Raising a lower bound with many small moment matrices: 6 electrons in 5 orbitals of Ti(CO)₄

Ti(CO)₄, tetrahedral at the metal. Bond lengths in Å: C6–O7 1.15. We keep 6 electrons in 5 localized RHF/6-31G orbitals, and freeze the other 72. Filled in the mean field: 1 = π(C6–O7), 2 = π′(C6–O7), 3 = dx²−y²(Ti). Empty: 4 = π*′(C6–O7), 5 = π*(C6–O7).

Let a_p and b_p remove an up and a down electron from orbital p, and E_pq = a_p†a_q + b_p†b_q. Then H = Σ h_pq E_pq + ½ Σ (pq|rs) (E_pq E_rs − δ_qr E_ps) is defined by these rounded integrals, with h_pq = h_qp and (pq|rs) = (qp|rs) = (rs|pq). Any others are set to zero. That can drop small repulsion integrals, apart from their mean field, which we add to h. With that and the rounding, this H is only a model of the active space. Energies are in millihartree.
h11 = −2758, h22 = −2761, h33 = −1416, h44 = −2059, h55 = −2039, h12 = 3, h13 = −109, h14 = 6, h15 = 270, h23 = −42, h24 = 262, h25 = 6, h34 = −75, h35 = −191, h45 = 9
(11|11) = 631, (11|22) = 577, (11|33) = 192, (11|44) = 454, (11|55) = 484, (22|22) = 631, (22|33) = 190, (22|44) = 484, (22|55) = 454, (33|33) = 357, (33|44) = 256, (33|55) = 263, (44|44) = 517, (44|55) = 477, (55|55) = 517
(12|12) = 27, (13|13) = 8, (14|14) = 12, (15|15) = 132, (23|23) = 2, (24|24) = 132, (25|25) = 12, (34|34) = 9, (35|35) = 42, (45|45) = 20
(11|13) = 18, (11|15) = −127, (11|23) = 7, (11|24) = −108, (11|34) = 23, (11|35) = 66, (22|13) = 17, (22|15) = −108, (22|23) = 7, (22|24) = −127, (22|34) = 25, (22|35) = 60, (33|13) = −8, (33|15) = 40, (33|23) = −3, (33|24) = 38, (33|34) = −16, (33|35) = −41, (33|45) = 3, (44|13) = 28, (44|15) = 9, (44|23) = 12, (44|24) = 15, (44|34) = 26, (44|35) = 58, (55|13) = 32, (55|15) = 15, (55|23) = 11, (55|24) = 9, (55|34) = 22, (55|35) = 67
(12|14) = −9, (12|25) = −9, (12|34) = 3, (12|45) = 15, (13|15) = 16, (13|23) = 3, (13|24) = 12, (13|34) = 6, (13|35) = 16, (14|23) = 2, (14|25) = 12, (14|34) = 2, (14|45) = 3, (15|23) = 5, (15|24) = 107, (15|34) = 2, (15|35) = 8, (23|24) = 6, (23|25) = 2, (23|34) = 4, (23|35) = 6, (23|45) = 2, (24|34) = 3, (24|35) = 4, (25|34) = 2, (25|45) = 3, (34|35) = 15, (34|45) = 5, (35|45) = 2

E₀ is the lowest energy of this finite-basis H for 6 electrons with total spin 0. ⟨H⟩ is linear in the moments γ_pq = ⟨E_pq⟩ and Γ(pq|rs) = ⟨E_pq E_rs⟩ − δ_qr γ_ps, the spin-free one- and two-electron reduced density matrices (RDMs). As H is real, we can take the state to be real, with γ_pq = γ_qp and Γ(pq|rs) = Γ(rs|pq) = Γ(qp|sr). Minimizing ⟨H⟩ over all values of the moments that meet a chosen set of necessary conditions is a semidefinite program, and gives a lower bound (the variational 2-RDM method, or bootstrap).

Our operators are the excitations E_pq, the triplet excitations M_pq = √6 b_p†a_q, the singlet pairs S_pq = b_q a_p + b_p a_q, the triplet pairs T_pq = √6 a_q a_p, the hole pairs S† and T†, and c_p = √2 a_p and c†. The square roots only clear fractions. Averaging a state over all directions of its spin leaves γ and Γ unchanged, so we always do so, for trial states too. Then γ and Γ determine the averages of our operators' products. Normal ordering gives
⟨S_pq†S_rs⟩ = Γ(pr|qs) + Γ(ps|qr)
⟨T_pq†T_rs⟩ = Γ(pr|qs) − Γ(ps|qr)
For holes, add 2δ_pq w_rs + 2δ_rs w_pq − δ_ps w_rq − δ_rq w_ps to each Γ(pq|rs), where w = δ − γ.

The N-representability conditions that we impose are:
- Sum rules, two for the number of electrons and one for the total spin: Σ γ_pp = 6, Σ_r Γ(pq|rr) = 5γ_pq and Σ_r Γ(pr|rq) = −γ_pq.
- Box bounds: 0 ≤ γ_pp ≤ 2, 0 ≤ Γ(pp|qq) ≤ 4, and any other γ is within ±1 and Γ within ±2.
- ⟨A†A⟩ ≥ 0 for each single operator A above.
- The square O†O has ⟨O†O⟩ ≥ 0 for every real combination O of the operators in a chosen basis, so that their moment matrix ⟨A†B⟩ is positive semidefinite. It has a block for each type of operator, and the constant 1 counts as type E. Complete blocks give the P (S, T), Q (S†, T†) and G (E, M) conditions.

This H is small enough to diagonalize, so we do that first. To make a trial state, we take the main kets of the exact lowest state, and optimize and round their amplitudes. This trial state, which we don't normalize, gives an upper bound. In its kets, pq creates the singlet pair a_p†b_q† + a_q†b_p†, and pp creates a_p†b_p†.
ψ = 200|11 22 33⟩ − 22|11 33 44⟩ − 21|22 33 55⟩ − 13|15 24 33⟩ − 9|11 22 55⟩ + 6|11 24 33⟩ + 6|15 22 33⟩ + 4|15 33 44⟩ + 4|24 33 55⟩ − 3|11 22 45⟩ + 3|12 33 45⟩ − 2|11 22 44⟩ − 2|11 33 55⟩ − 2|22 33 44⟩ + 2|33 44 55⟩ − |11 24 55⟩ + |11 44 55⟩
Its energy is U ≈ −8549.697, and its correlation energy, counted from its first ket, is 61. The orbitals hold 1.95, 1.95, 1.99, 0.05 and 0.05 electrons, each rounded separately. By the gap we mean U minus the lower bound, and by a gain or loss a rise or fall of the lower bound. We also solve with complete blocks beforehand, and use that bound and E₀ to judge our progress and decide when to stop.

We start with these operators in the basis:
Complete blocks: E, M
The bound is then −8559.43.

Small matrices are cheaper than large ones, so instead of enlarging that basis we now choose small sets of operators of one type, and require each set's own moment matrix to be positive semidefinite. Sets may overlap. A step can start a new set, extend one, or merge two, and its cost is the number of new entries below the diagonal. At each step we look for moves that would rule out the current minimizer, and shortlist them by cheap estimates that use ψ. We try each candidate by solving again, and keep the one that gains most for its cost. Those that we show or work through are picked afterwards: the best of each sort of move, and a random sample of the others. Choices are made before rounding, and ties or very near ties are broken arbitrarily. Gains, losses and computed bounds follow from the rounded gaps, so a very small gain or loss shows as zero. Moments, matrix entries, weights and other diagnostics are each rounded from unrounded values, so they can disagree in the last digits, or show as zero when small. Numbers are computed in floating point unless they are called proved. Proved bounds are rounded outwards, and the windows between them come from the printed numbers, as do percentages. By the minimizer we mean the optimal moments, taken near their analytic centre if they aren't unique.

Step 1. The gap is 9.73. We try 18 candidates, and show 5.
The minimizer has Γ(22|22) = 1.910 (1.929 in ψ). For A = S22† and B = S44†,
⟨A†A⟩ = 4 − 4γ22 + 2Γ(22|22) = 0.029
⟨A†B⟩ = 2Γ(24|24) = −0.47, ⟨B†B⟩ = 4 − 4γ44 + 2Γ(44|44) = 3.79
So O = A + 0.1B has ⟨O†O⟩ = −0.027, against 0.0048 in ψ.
candidate | a violated O | ⟨O†O⟩ | in ψ | cost | gain
start {S22, S33, S44} | S44 + 0.1 S22 + 0.1 S33 | −0.014 | 0.038 | 3 | 0.06
start {S13†, S33†} | S33† − 0.3 S13† | −0.0062 | 0.010 | 1 | 0.09
start {S22†, S44†} | S22† + 0.1 S44† | −0.027 | 0.0048 | 1 | 0.33
start {S33†, S55†} | S33† + 0.1 S55† | −0.055 | 0.014 | 1 | 1.65
start {T12†, T45†} | T12† − 0.07 T45† | −0.0071 | 0.0059 | 1 | 0.05
We start {S33†, S55†}.

The dual solution is a certificate: it writes ⟨H⟩ as the bound plus nonnegative terms, such as weighted squares. A term's slack is its value in ψ, so the slacks add up to the gap and show where the bound, or ψ, falls short. In a tight certificate, an operator's square can therefore have a large weight only if the operator nearly annihilates ψ. A certificate's split into squares isn't unique, so squares that we quote in different places can come from different splits.

Step 2. The gap is 8.08. We try 18 candidates, and show 6.
Slack in each block or other part of the certificate, leaving out any that rounds to zero: single operators 0.2, E 5.8, M 1.8, S† 0.3.
Terms with most slack, taking at most one from each block: the square of E11 + 0.96 E22 + 0.67 E44 − 3.9 + … with weight 164 has 2.7; the square of M35 − 0.76 M55 + 0.56 M34 − 0.51 M22 + … with weight 23 has 0.8.
The minimizer has Γ(11|22) = 3.803 (3.836 in ψ) and Γ(12|21) = −1.883 (−1.911 in ψ; coefficient 27 in ⟨H⟩, counting every term with this moment). For A = T12†, B = T23† and C = T45†,
⟨A†A⟩ = 6 − 3γ11 − 3γ22 + Γ(11|22) − Γ(12|21) = 0.002
⟨A†B⟩ = 3γ13 + Γ(12|23) − Γ(13|22) = −0.020, ⟨B†B⟩ = 6 − 3γ22 − 3γ33 + Γ(22|33) − Γ(23|32) = 0.04
⟨A†C⟩ = Γ(14|25) − Γ(15|24) = 0.38, ⟨B†C⟩ = Γ(24|35) − Γ(25|34) = 0.02, ⟨C†C⟩ = 6 − 3γ44 − 3γ55 + Γ(44|55) − Γ(45|54) = 5.66
So O = A + 0.3B − 0.1C has ⟨O†O⟩ = −0.027, against 0.013 in ψ.
candidate | a violated O | ⟨O†O⟩ | in ψ | cost | gain
add S35† to {S33†, S55†} | S35† − 0.8 S33† | −0.029 | 0.0071 | 2 | 0.94
start {S33†, S35†} | S35† − 0.8 S33† | −0.029 | 0.0071 | 1 | 0.40
start {T12†, T23†} | T12† + 0.4 T23† | −0.0077 | 0.029 | 1 | 0.02
start {T12†, T23†, T45†} | T12† + 0.3 T23† − 0.1 T45† | −0.027 | 0.013 | 3 | 0.44
start {T14†, T25†} | T14† + T25† | −0.011 | 0.0087 | 1 | 0.05
start {T15†, T24†} | T15† + T24† | −0.017 | 0.0003 | 1 | 0.16
We add S35† to {S33†, S55†}.

Step 3. The gap is 7.14. We try 18 candidates, and show 5.
candidate | a violated O | ⟨O†O⟩ | in ψ | cost | gain
add S11† to {S33†, S35†, S55†} | S11† + 0.8 S33† + 0.2 S55† | −0.12 | 0.019 | 3 | 0.37
add S45† to {S33†, S35†, S55†} | S33† + 0.1 S45† + 0.1 S55† | −0.029 | 0.022 | 3 | 0.79
start {T12†, T24†} | T12† + T24† | −0.0053 | 0.031 | 1 | 0.01
start {T12†, T45†} | T12† − 0.07 T45† | −0.025 | 0.0059 | 1 | 0.56
start {T15†, T24†} | T15† + T24† | −0.015 | 0.0003 | 1 | 0.20
We start {T12†, T45†}.

Step 4. The gap is 6.58. We try 18 candidates, and show 8.
The minimizer has Γ(11|22) = 3.818 (3.836 in ψ) and Γ(12|21) = −1.897 (−1.911 in ψ; coefficient 27 in ⟨H⟩). For A = T12†, B = T23† and C = T45†,
⟨A†A⟩ = 6 − 3γ11 − 3γ22 + Γ(11|22) − Γ(12|21) = 0.0244
⟨A†B⟩ = 3γ13 + Γ(12|23) − Γ(13|22) = −0.013, ⟨B†B⟩ = 6 − 3γ22 − 3γ33 + Γ(22|33) − Γ(23|32) = 0.029
⟨A†C⟩ = Γ(14|25) − Γ(15|24) = 0.372, ⟨B†C⟩ = Γ(24|35) − Γ(25|34) = 0.02, ⟨C†C⟩ = 6 − 3γ44 − 3γ55 + Γ(44|55) − Γ(45|54) = 5.68
So O = A + 0.4B − 0.07C has ⟨O†O⟩ = −0.0067, against 0.0059 in ψ.
candidate | a violated O | ⟨O†O⟩ | in ψ | cost | gain
add S45† to {S33†, S35†, S55†} | S33† + 0.1 S45† + 0.1 S55† | −0.030 | 0.022 | 3 | 0.79
add T14† to {T12†, T45†} | T12† − 0.2 T14† − 0.06 T45† | −0.0022 | 0.00078 | 2 | 0.08
add T23† to {T12†, T45†} | T12† + 0.4 T23† − 0.07 T45† | −0.0067 | 0.0059 | 2 | 0.06
start {S11†, S55†} | S11† + 0.1 S55† | −0.018 | 0.0045 | 1 | 0.18
start {S22†, S44†} | S22† + 0.1 S44† | −0.024 | 0.0048 | 1 | 0.25
start {S22†, S44†, S55†} | S22† + 0.1 S44† + 0.1 S55† | −0.033 | 0.036 | 3 | 0.46
start {S33†, S45†} | S33† + 0.1 S45† | −0.015 | 0.018 | 1 | 0.05
start {T14†, T25†} | T14† + T25† | −0.021 | 0.0087 | 1 | 0.22
We add S45† to {S33†, S35†, S55†}.

Step 5. The gap is 5.79. We try 18 candidates, and show 5.
Terms with most slack: the square of E15 + 0.94 E24 − 0.66 E22 + 2.47 + … with weight 175 has 1.4; the square of M25 + 0.93 M14 − 0.62 M45 − 0.48 M54 + … with weight 17 has 0.6; the square of S33† − 0.39 S35† + 0.08 S55† + 0.03 S45† with weight 102 has 0.44.
candidate | a violated O | ⟨O†O⟩ | in ψ | cost | gain
add S44† to {S33†, S35†, S45†, S55†} | S33† + 0.1 S44† + 0.1 S55† | −0.024 | 0.045 | 4 | 0.76
add T23† to {T12†, T45†} | T12† + 0.4 T23† − 0.07 T45† | −0.0071 | 0.0059 | 2 | 0.07
add T25† to {T12†, T45†} | T12† + 0.2 T25† − 0.06 T45† | −0.0029 | 0.00078 | 2 | 0.09
start {S22†, S44†} | S22† + 0.1 S44† | −0.024 | 0.0048 | 1 | 0.25
start {T14†, T25†} | T14† + T25† | −0.021 | 0.0087 | 1 | 0.20
We start {S22†, S44†}.

Step 6. The gap is 5.54. We try 18 candidates, and show 8.
candidate | a violated O | ⟨O†O⟩ | in ψ | cost | gain
merge {S33†, S35†, S45†, S55†} and {S22†, S44†} | S22† + S33† + 0.2 S44† | −0.12 | 0.043 | 8 | 0.89
add S44† to {S33†, S35†, S45†, S55†} | S33† + 0.1 S44† + 0.1 S55† | −0.019 | 0.045 | 4 | 0.73
add S24† to {S22†, S44†} | S22† − 0.3 S24† + 0.11 S44† | −0.0054 | 0.00081 | 2 | 0.10
add S55† to {S22†, S44†} | S22† + 0.1 S44† + 0.06 S55† | −0.010 | 0.014 | 2 | 0.20
add T14† to {T12†, T45†} | T12† − 0.2 T14† − 0.06 T45† | −0.0031 | 0.00078 | 2 | 0.11
add T25† to {T12†, T45†} | T12† + 0.2 T25† − 0.06 T45† | −0.0037 | 0.00078 | 2 | 0.12
start {S33†, S34†, S35†} | S34† + 0.8 S35† − 0.5 S33† | −0.0090 | 0.0047 | 3 | 0.06
start {T14†, T25†} | T14† + T25† | −0.014 | 0.0087 | 1 | 0.10
We add S44† to {S33†, S35†, S45†, S55†}.

Step 7. The gap is 4.81. We try 19 candidates, and show 7.
Slack by part: single operators 0.22, E 2.87, M 1.09, S† 0.46, T† 0.17.
The minimizer has γ55 = 0.060 (0.050 in ψ) and Γ(12|54) = −0.018 (−0.004 in ψ; coefficient 30 in ⟨H⟩). For A = T15†, B = T24† and C = T35†,
⟨A†A⟩ = 6 − 3γ11 − 3γ55 + Γ(11|55) − Γ(15|51) = 0
⟨A†B⟩ = Γ(12|54) − Γ(14|52) = −0.006, ⟨B†B⟩ = 6 − 3γ22 − 3γ44 + Γ(22|44) − Γ(24|42) = 0
⟨A†C⟩ = −3γ13 + Γ(13|55) − Γ(15|53) = −0.007, ⟨B†C⟩ = Γ(23|45) − Γ(25|43) = 0.001, ⟨C†C⟩ = 6 − 3γ33 − 3γ55 + Γ(33|55) − Γ(35|53) = 0.005
So O = A + 0.7B + 0.5C has ⟨O†O⟩ = −0.013, against 0.0008 in ψ.
candidate | a violated O | ⟨O†O⟩ | in ψ | cost | gain
merge {S22†, S44†} and {S33†, S35†, S44†, S45†, S55†} | S22† + 0.8 S33† + 0.1 S44† + 0.1 S55† + 0.04 S45† + 0.02 S35† | −0.043 | 0.017 | 4 | 0.16
add S11† to {S22†, S44†} | S22† − 0.3 S11† + 0.1 S44† | −0.0057 | 0.0063 | 2 | 0.03
add S55† to {S22†, S44†} | S22† + 0.1 S44† + 0.05 S55† | −0.0076 | 0.011 | 2 | 0.15
add S11† to {S33†, S35†, S44†, S45†, S55†} | S11† + 0.9 S33† + 0.2 S55† | −0.078 | 0.018 | 5 | 0.27
add S22† to {S33†, S35†, S44†, S45†, S55†} | S22† + 0.8 S33† + 0.1 S44† + 0.1 S55† | −0.040 | 0.018 | 5 | 0.16
start {T14†, T25†} | T14† + T25† | −0.010 | 0.0087 | 1 | 0.07
start {T15†, T24†, T35†} | T15† + 0.7 T24† + 0.5 T35† | −0.013 | 0.0008 | 3 | 0.10
We start {T14†, T25†}.

Step 8. The gap is 4.74. We try 18 candidates, and show 7.
candidate | a violated O | ⟨O†O⟩ | in ψ | cost | gain
merge {T12†, T45†} and {T14†, T25†} | T12† + 0.2 T25† − 0.06 T45† − 0.02 T14† | −0.0039 | 0.00074 | 4 | 0.16
add S55† to {S22†, S44†} | S22† + 0.12 S44† + 0.05 S55† | −0.0082 | 0.011 | 2 | 0.13
add S22† to {S33†, S35†, S44†, S45†, S55†} | S22† + 0.8 S33† + 0.1 S44† + 0.1 S55† | −0.036 | 0.018 | 5 | 0.15
add S34† to {S33†, S35†, S44†, S45†, S55†} | S34† − 0.8 S33† − 0.06 S55† | −0.013 | 0.0079 | 5 | 0.17
add T25† to {T12†, T45†} | T12† + 0.2 T25† − 0.06 T45† | −0.0040 | 0.00078 | 2 | 0.16
start {S11†, S33†, S55†} | S11† + 0.9 S33† + 0.2 S55† | −0.070 | 0.018 | 3 | 0.16
start {T15†, T24†} | T15† + T24† | −0.014 | 0.0003 | 1 | 0.13
We start {T15†, T24†}.

Step 9. The gap is 4.61. We try 20 candidates, and show 6.
candidate | a violated O | ⟨O†O⟩ | in ψ | cost | gain
merge {T12†, T45†} and {T14†, T25†} | T12† + 0.3 T25† + 0.1 T14† − 0.06 T45† | −0.0037 | 0.0010 | 4 | 0.13
add S34† to {S22†, S44†} | S34† + 0.9 S22† + 0.13 S44† | −0.0062 | 0.012 | 2 | 0.04
add S34† to {S33†, S35†, S44†, S45†, S55†} | S34† − 0.8 S33† − 0.05 S55† | −0.015 | 0.0065 | 5 | 0.19
add T25† to {T12†, T45†} | T12† + 0.2 T25† − 0.06 T45† | −0.0035 | 0.00078 | 2 | 0.13
start {S33†, S34†} | S34† − 0.4 S33† | −0.0059 | 0.0059 | 1 | 0.02
start {T15†, T35†} | T15† + 0.9 T35† | −0.016 | 0.0034 | 1 | 0.09
We start {T15†, T35†}.

Step 10. The gap is 4.52. We try 19 candidates, and show 6.
candidate | a violated O | ⟨O†O⟩ | in ψ | cost | gain
merge {T12†, T45†} and {T14†, T25†} | T12† + 0.2 T25† − 0.06 T45† + 0.04 T14† | −0.0035 | 0.0011 | 4 | 0.13
add S34† to {S22†, S44†} | S34† + 0.9 S22† + 0.13 S44† | −0.0053 | 0.012 | 2 | 0.04
add S11† to {S33†, S35†, S44†, S45†, S55†} | S11† + 0.9 S33† + 0.2 S55† | −0.065 | 0.018 | 5 | 0.22
add T14† to {T12†, T45†} | T12† − 0.2 T14† − 0.06 T45† | −0.0031 | 0.00078 | 2 | 0.12
add T25† to {T12†, T45†} | T12† + 0.2 T25† − 0.06 T45† | −0.0035 | 0.00078 | 2 | 0.13
start {S11†, S33†, S55†} | S11† + 0.9 S33† + 0.2 S55† | −0.065 | 0.018 | 3 | 0.14
We add T25† to {T12†, T45†}.

Step 11. The gap is 4.39. We try 19 candidates, and show 7.
The minimizer has Γ(15|15) = −0.24 (−0.20 in ψ; coefficient 132 in ⟨H⟩) and Γ(14|14) = −0.08 (−0.02 in ψ; coefficient 12 in ⟨H⟩). For A = S11†, B = S55† and C = S44†,
⟨A†A⟩ = 4 − 4γ11 + 2Γ(11|11) = 0.059
⟨A†B⟩ = 2Γ(15|15) = −0.484, ⟨B†B⟩ = 4 − 4γ55 + 2Γ(55|55) = 3.83
⟨A†C⟩ = 2Γ(14|14) = −0.17, ⟨B†C⟩ = 2Γ(45|45) = 0.03, ⟨C†C⟩ = 4 − 4γ44 + 2Γ(44|44) = 3.84
So O = A + 0.13B + 0.04C has ⟨O†O⟩ = −0.0093, against 0.010 in ψ.
candidate | a violated O | ⟨O†O⟩ | in ψ | cost | gain
merge {S22†, S44†} and {S33†, S35†, S44†, S45†, S55†} | S22† + 0.6 S33† + 0.13 S44† + 0.1 S35† + 0.1 S55† + 0.03 S45† | −0.018 | 0.021 | 4 | 0.10
add S34† to {S22†, S44†} | S34† + 0.9 S22† + 0.13 S44† | −0.0053 | 0.012 | 2 | 0.03
add S55† to {S22†, S44†} | S22† + 0.13 S44† + 0.05 S55† | −0.0083 | 0.012 | 2 | 0.09
start {S11†, S44†, S55†} | S11† + 0.13 S55† + 0.04 S44† | −0.0093 | 0.010 | 3 | 0.05
start {S11†, S55†} | S11† + 0.13 S55† | −0.0025 | 0.0072 | 1 | 0.00
start {S33†, S34†} | S34† − 0.4 S33† | −0.0055 | 0.0059 | 1 | 0.04
start {T34†, T35†} | T35† + 0.8 T34† | −0.0054 | 0.0026 | 1 | 0.01
We add S55† to {S22†, S44†}.

Step 12. The gap is 4.30. We try 18 candidates, and show 8.
Terms with most slack: the square of E15 + 0.92 E24 − 0.64 E11 + 2.39 + … with weight 188 has 1.3; the square of M14 + 0.5 M25 − 0.39 M15 − 0.33 M45 + … with weight 27 has 0.32.
The minimizer has γ55 = 0.060 (0.050 in ψ) and γ44 = 0.059 (0.049 in ψ). For A = T35† and B = T34†,
⟨A†A⟩ = 6 − 3γ33 − 3γ55 + Γ(33|55) − Γ(35|53) = 0
⟨A†B⟩ = −3γ45 + Γ(33|45) − Γ(34|53) = −0.0058, ⟨B†B⟩ = 6 − 3γ33 − 3γ44 + Γ(33|44) − Γ(34|43) = 0.005
So O = A + 0.6B has ⟨O†O⟩ = −0.0052, against 0.00088 in ψ.
candidate | a violated O | ⟨O†O⟩ | in ψ | cost | gain
merge {T15†, T24†} and {T15†, T35†} | T24† + T35† | −0.0076 | 0.0037 | 1 | 0.01
add S11† to {S33†, S35†, S44†, S45†, S55†} | S11† + 0.9 S33† + 0.2 S55† | −0.060 | 0.018 | 5 | 0.21
add S34† to {S33†, S35†, S44†, S45†, S55†} | S34† − 0.8 S33† − 0.05 S55† | −0.013 | 0.0065 | 5 | 0.15
start {S11†, S33†, S55†} | S11† + 0.9 S33† + 0.2 S55† | −0.060 | 0.018 | 3 | 0.11
start {S34†, S35†} | S34† + 0.8 S35† | −0.0040 | 0.0022 | 1 | 0.02
start {T24†, T34†} | T24† + 0.6 T34† | −0.0053 | 0.0065 | 1 | 0.03
start {T24†, T35†} | T24† + T35† | −0.0076 | 0.0037 | 1 | 0.01
start {T34†, T35†} | T35† + 0.6 T34† | −0.0052 | 0.00088 | 1 | 0.02
We add S11† to {S33†, S35†, S44†, S45†, S55†}.

Step 13. The gap is 4.09. We try 19 candidates, and show 7.
candidate | a violated O | ⟨O†O⟩ | in ψ | cost | gain
merge {S22†, S44†, S55†} and {S11†, S33†, S35†, S44†, S45†, S55†} | S33† − 0.9 S22† − 0.3 S11† − 0.1 S35† − 0.1 S44† + 0.05 S45† | −0.020 | 0.0055 | 4 | 0.03
merge {T15†, T24†} and {T15†, T35†} | T24† + 0.7 T35† | −0.0049 | 0.0028 | 1 | 0.01
add S34† to {S11†, S33†, S35†, S44†, S45†, S55†} | S34† − 0.8 S33† − 0.05 S55† | −0.014 | 0.0065 | 6 | 0.24
start {S11, S33, S55} | S55 + 0.12 S11 + 0.06 S33 | −0.0058 | 0.0074 | 3 | 0.03
start {S12†, S45†} | S12† + 0.1 S45† | −0.0051 | 0.0021 | 1 | 0.07
start {T13†, T24†} | T24† − 0.4 T13† | −0.0035 | 0.0019 | 1 | 0.01
start {T24†, T35†} | T24† + 0.7 T35† | −0.0049 | 0.0028 | 1 | 0.01
We start {S12†, S45†}.

Steps 14 to 21, showing only what we keep:
step | gap | choice | cost | gain
14 | 4.02 | add S24† to {S22†, S44†, S55†} | 3 | 0.26
15 | 3.76 | add S33† to {S12†, S45†} | 2 | 0.11
16 | 3.65 | add T23† to {T14†, T25†} | 2 | 0.06
17 | 3.59 | add S34† to {S11†, S33†, S35†, S44†, S45†, S55†} | 6 | 0.12
18 | 3.47 | add S25† to {S12†, S33†, S45†} | 3 | 0.07
19 | 3.40 | add S15† to {S11†, S33†, S34†, S35†, S44†, S45†, S55†} | 7 | 0.13
20 | 3.27 | merge {S22†, S24†, S44†, S55†} and {S11†, S15†, S33†, S34†, S35†, S44†, S45†, S55†} | 12 | 0.20
21 | 3.07 | merge {T15†, T24†} and {T15†, T35†} | 1 | 0.02

We stop here, because our limited search finds no candidate that gains much for its cost, though a wider one might. We end with 5 sets and 60 entries, for which the bound is −8552.75 and the gap is 3.05:
set | loss if removed
S12†, S25†, S33†, S45† | 0.51
S11†, S15†, S22†, S24†, S33†, S34†, S35†, S44†, S45†, S55† | 5.81
T12†, T25†, T45† | 0.14
T14†, T23†, T25† | 0.09
T15†, T24†, T35† | 0.10
Merging all the sets of each type would take 94 entries and leave a gap of 2.960.

Completing every block, which gives all of P, Q and G, would leave a gap of 2.181. Adding the T1 and T2 conditions as well, ⟨O†O + OO†⟩ ≥ 0 for every cubic O, would leave 0.381.

The sum-of-squares certificate for the conditions that we chose, rounded to rational numbers and verified in exact arithmetic, proves E₀ ≥ −8552.75. These are some of its main squares:
weight | operator | slack
225 | E24 + 0.59 E15 − 0.49 E11 + 1.7 + … | 0.95
143 | E15 + 0.31 E31 − 0.26 E11 + 0.94 + … | 0.41
44 | S22† − 0.36 S24† − 0.15 S15† + 0.11 S44† + … | 0.12
37 | M15 + 0.37 M24 − 0.19 M55 + 0.19 M22 + … | 0.10
30 | M24 − 0.22 M44 + 0.14 M22 − 0.11 M42 + … | 0.05
23 | M55 + M11 + 0.96 M44 + 0.95 M22 + … | 0.11
Since E24 puts an electron into the nearly full π′(C6–O7), it nearly annihilates ψ, and its square averages to only 0.070 there.
Since E15 puts an electron into the nearly full π(C6–O7), it nearly annihilates ψ, and its square averages to only 0.068 there.
To see why S22† and S44† go together, note that S22†|11 33 44⟩ = S44†|11 22 33⟩. These kets have amplitudes −22 and 200 in ψ, so they cancel in S22† + 0.11 S44†. Its square averages to 0.0045 in ψ, against 0.050 for S22† alone.

With the trial state, we have proved −8552.75 ≤ E₀ ≤ −8549.69, a window of 3.06, or 5.0% of ψ's correlation energy. Our earlier diagonalization gave E₀ ≈ −8549.98, so the lower bound is off by 2.77 and the upper by 0.29.